The binding threshold of a well with an algebraic tail in five dimensions

(a) A particle in five dimensions has H = −∇² + V with V = gP and P = 1/(1 + r²) − (5/2)/(1 + r²)³ (ħ²/2m = 1). Enclose the coupling g* > 0 above which it has a negative level.
(b) As in (a), with P = 1/(1 + r²) − 4/(1 + r²)³.
(c) As in (a), with P = 1/(1 + r²) − 5/(1 + r²)³.

Bounds are rounded outwards (lower ones down, upper ones up). Gaps and percentages come from the rounded numbers as printed.

(a) A lowest bound state would be nodeless, and so lie among radial states. Here ∇²ψ = ψ″ + 4ψ′/r, with weight r⁴. Put y = 1/(1 + r²) ∈ (0, 1], so that y′ = −2ry², r² = 1/y − 1 and P = y − 5y³/2. For real W(r), integrating ‖ψ′ + Wψ‖² by parts gives H = A†A + U, with A = d/dr + W and U = V + div W − W², where div W = W′ + 4W/r. As A†A ≥ 0, H ≥ inf U, and a number lies under U if the difference can be written with no negative term. If U ≥ 0 at some g, nothing binds there or at any smaller g.

At g = 21, W = 63ry/10 has
  div W = 189y/10 + 63y²/5 and W² = 3969y/100 − 3969y²/100
  U = 21y/100 + 5229y²/100 − 105y³/2 = y(1 − y)(21/100 + 105y/2) ≥ 0
so g* ≥ 21.

At g = 41, W = r(8y + 9y²/2) has
  div W = 24y + 41y²/2 + 18y³ and W² = 64y + 8y² − 207y³/4 − 81y⁴/4
  U = y + 25y²/2 − 131y³/4 + 81y⁴/4 = y(y − 5/6)²(1 + 81y/4) + 11y/36 + 5y²/48 ≥ 0
so g* ≥ 41.

Take ψ = φ = y⁶. Averaging over the normalized φ², ⟨yⁿ⁺¹⟩/⟨yⁿ⟩ = (2n + 19)/(2(n + 12)), so ⟨y⟩ = 19/24, ⟨y²⟩ = 133/208 and ⟨y³⟩ = 437/832. Then
  kinetic = ⟨144y − 144y²⟩ = 114 − 1197/13 = 285/13
  potential/g = ⟨y − 5y³/2⟩ = 19/24 − 2185/1664 = −2603/4992
so it binds once g > (285/13)/(2603/4992) = 5760/137, and g* ≤ 5760/137 < 42.05.

So 41.00 ≤ g* ≤ 42.05, a gap of 2.5% of g* itself. Numerically (uncertified) g* ≈ 41.937. On the same scale the lower bounds 21.00 and 41.00 miss it by 50% and 2.2%, and the upper by 0.27%.

(b) Put y = 1/(1 + r²) ∈ (0, 1], so that y′ = −2ry², r² = 1/y − 1 and P = y − 4y³.

At g = 15, W = r(28y/5 + 18y²/5) has
  div W = 84y/5 + 74y²/5 + 72y³/5 and W² = 784y/25 + 224y²/25 − 684y³/25 − 324y⁴/25
  U = 11y/25 + 146y²/25 − 456y³/25 + 324y⁴/25 = (324/25)y²(y − 3/4)² + (6/5)y(y − 29/48)² + 19y/9600 ≥ 0
so g* ≥ 15.

Take ψ = φ = y⁴. Averaging over the normalized φ², ⟨yⁿ⁺¹⟩/⟨yⁿ⟩ = (2n + 11)/(2(n + 8)), so ⟨y⟩ = 11/16, ⟨y²⟩ = 143/288 and ⟨y³⟩ = 143/384. Then
  kinetic = ⟨64y − 64y²⟩ = 44 − 286/9 = 110/9
  potential/g = ⟨y − 4y³⟩ = 11/16 − 143/96 = −77/96
so it binds once g > (110/9)/(77/96) = 320/21, and g* ≤ 320/21 < 15.239.

So 15.000 ≤ g* ≤ 15.239, a gap of 1.6% of g* itself. Numerically (uncertified) g* ≈ 15.1858. On the same scale the lower bound misses it by 1.2%, and the upper by 0.35%.

(c) Put y = 1/(1 + r²) ∈ (0, 1], so that y′ = −2ry², r² = 1/y − 1 and P = y − 5y³.

At g = 5, W = 4ry has
  div W = 12y + 8y² and W² = 16y − 16y²
  U = y + 24y² − 25y³ = y(1 − y)(1 + 25y) ≥ 0
so g* ≥ 5.

At g = 10, W = r(5y + 10y²/3) has
  div W = 15y + 40y²/3 + 40y³/3 and W² = 25y + 25y²/3 − 200y³/9 − 100y⁴/9
  U = 5y² − 130y³/9 + 100y⁴/9 = (100/9)y²(y − 13/20)² + 11y²/36 ≥ 0
so g* ≥ 10.

Take ψ = φ = y⁴. Averaging over the normalized φ², ⟨yⁿ⁺¹⟩/⟨yⁿ⟩ = (2n + 11)/(2(n + 8)), so ⟨y⟩ = 11/16, ⟨y²⟩ = 143/288 and ⟨y³⟩ = 143/384. Then
  kinetic = ⟨64y − 64y²⟩ = 44 − 286/9 = 110/9
  potential/g = ⟨y − 5y³⟩ = 11/16 − 715/384 = −451/384
so it binds once g > (110/9)/(451/384) = 1280/123, and g* ≤ 1280/123 < 10.41.

So 10.00 ≤ g* ≤ 10.41, a gap of 4.0% of g* itself. Numerically (uncertified) g* ≈ 10.279. On the same scale the lower bounds 5.00 and 10.00 miss it by 51% and 2.7%, and the upper by 1.3%.